U⁵⁶⁺ with a weaker or stronger exclusion principle

U⁵⁶⁺ (krypton-like uranium) has 36 electrons and a fixed nucleus, with H = Σᵢ(−½∇ᵢ² − 92/rᵢ) + W (continuum, nonrelativistic, atomic units), where W sums 1/rᵢⱼ over 630 pairs. Suppose that the electrons were fermions with g spin states: g = 2 is the real case, and g = 36 has the same lowest energy as bosons. Bound the lowest energy E(g) for g = 1, 2, 3, 6, 12 and 36.

Bounds on energies and on their ratios are rounded outwards (lower ones down, upper ones up). Gaps and percentages come from the printed numbers.

Without W, shell n holds gn² particles at −4232/n²:

g | shell populations | Σ 1/(2n²) | E(g) ≥
1 | 1, 4, 9, 16, 6 | 53/25 | −17944
2 | 2, 8, 18, 8 | 13/4 | −27508
3 | 3, 12, 21 | 25/6 | −35267
6 | 6, 24, 6 | 19/3 | −53606
12 | 12, 24 | 9 | −76176
36 | 36 | 18 | −152352

Smearing the 36 electrons to Gaussians of width s lowers their repulsion, and their difference from a screening charge (charges q shaped like exp(−r²/a²)) has a positive Coulomb energy. Dropping that square gives Onsager's inequality W ≥ Σᵢu(rᵢ) − D, with u(r) = maxₛ[Σq erf(r/√(a² + s²))/r − 1/(√(2π)s)] and D = ΣΣqq′/√(π(a² + a′²)). That leaves independent electrons, whose lowest levels we add up. This holds for every g, with g(2l + 1) places in each level of −½∇² − 92/r + u.

For g = 1, (q, a) = (1.8, 0.026), (6.2, 0.073), (16.7, 0.19), (11.2, 0.39) gives D ≤ 2629.24 and, per electron, the lower bounds 1s −3973.87, 2s −844.81, 2p³ −835.12, 3s −310.81, 3p³ −305.09, 3d⁵ −293.82, 4s −149.87, 4p³ −146.67, 4d⁵ −140.50, 4f⁷ −131.97, 5s −87.04, 5p³ −85.30, 5d² −82.01, so E(1) ≥ −12742.35 − 2629.24 ≥ −15372. Hartree–Fock for 1s 2s 2p³ 3s 3p³ 3d⁵ 4s 4p³ 4d⁵ 4f⁷ 5s 5p³ 5d² gives E(1) ≤ −15235.

For g = 2, (q, a) = (1.7, 0.016), (5.2, 0.043), (17, 0.11), (12.1, 0.27) gives D ≤ 4084.36 (the unrounded sum of self-energies near 72.1, 251, 1048, 216 and cross terms near 217, 293, 85.8, 845, 260, 796) and, per electron, the lower bounds 1s² −3839.82, 2s² −767.59, 2p⁶ −748.70, 3s² −276.37, 3p⁶ −267.23, 3d¹⁰ −250.08, 4s² −136.50, 4p⁶ −132.29, so E(2) ≥ −19430.68 − 4084.36 ≥ −23516. Hartree–Fock for [Ar] 3d¹⁰ 4s² 4p⁶ gives E(2) ≤ −23226.

For g = 3, (q, a) = (2.3, 0.014), (7.9, 0.042), (10.7, 0.1), (15, 0.16) gives D ≤ 5389.40 and, per electron, the lower bounds 1s³ −3735.36, 2s³ −716.83, 2p⁹ −690.66, 3s³ −256.01, 3p⁹ −244.93, 3d⁹ −225.24, so E(3) ≥ −24572.07 − 5389.40 ≥ −29962. Hartree–Fock for 1s³ 2s³ 2p⁹ 3s³ 3p⁹ 3d⁹ gives E(3) ≤ −29538.

For g = 6, (q, a) = (2.5, 0.0098), (3.7, 0.021), (20.6, 0.055), (9.1, 0.15) gives D ≤ 8509.88 and, per electron, the lower bounds 1s⁶ −3501.45, 2s⁶ −630.92, 2p¹⁸ −588.10, 3s⁶ −235.88, so E(6) ≥ −36795.30 − 8509.88 ≥ −45306. Hartree–Fock for 1s⁶ 2s⁶ 2p¹⁸ 3s⁶ gives E(6) ≤ −44528.

For g = 12, (q, a) = (3, 0.0079), (7.5, 0.016), (15, 0.052), (10.5, 0.086) gives D ≤ 12011.88 and, per electron, the lower bounds 1s¹² −3268.09, 2s¹² −579.39, 2p¹² −528.54, so E(12) ≥ −52512.24 − 12011.88 ≥ −64525. Hartree–Fock for 1s¹² 2s¹² 2p¹² gives E(12) ≤ −63307.

For g = 36, (q, a) = (4.6, 0.0067), (19.4, 0.014), (12, 0.027) gives D ≤ 31476.35 (the unrounded sum of self-energies near 1260, 10725, 2128 and cross terms near 6488, 2239, 8637) and, per electron, the lower bounds 1s³⁶ −2509.61, so E(36) ≥ −90345.96 − 31476.35 ≥ −121823. Hartree–Fock for 1s³⁶ gives E(36) ≤ −118585. By hand, 36 copies of exp(−ζr) with ζ = 92 − 5 × 35/16 = 81.0625 give −36ζ²/2 ≤ −118280.

Each gap, split by evaluating the steps in the determinant, against its exchange and self-interaction energy X (uncertified):

g | gap | gap/upper bound's size | smearing loss | dropped square | the rest | X | gap/X
1 | 137 | 0.90% | 51 | 85 | 1 | 245 | 0.56
2 | 290 | 1.2% | 128 | 159 | 3 | 308 | 0.94
3 | 424 | 1.4% | 193 | 228 | 3 | 358 | 1.2
6 | 778 | 1.7% | 350 | 423 | 5 | 452 | 1.7
12 | 1218 | 1.9% | 533 | 677 | 8 | 550 | 2.2
36 | 3238 | 2.7% | 1319 | 1898 | 21 | 894 | 3.6

Thomas–Fermi theory would make E proportional to g^(2/3), which ratios of the bounds can test.

g | (g/2)^(2/3) | E(g)/E(2), certified | that scaling is
1 | 0.630 | 0.647 to 0.662 | too small
3 | 1.310 | 1.256 to 1.291 | too large
6 | 2.080 | 1.893 to 1.951 | too large
12 | 3.302 | 2.692 to 2.779 | too large
36 | 6.868 | 5.042 to 5.246 | too large

So the exclusion principle costs U⁵⁶⁺ between 95069 and 98597 hartree.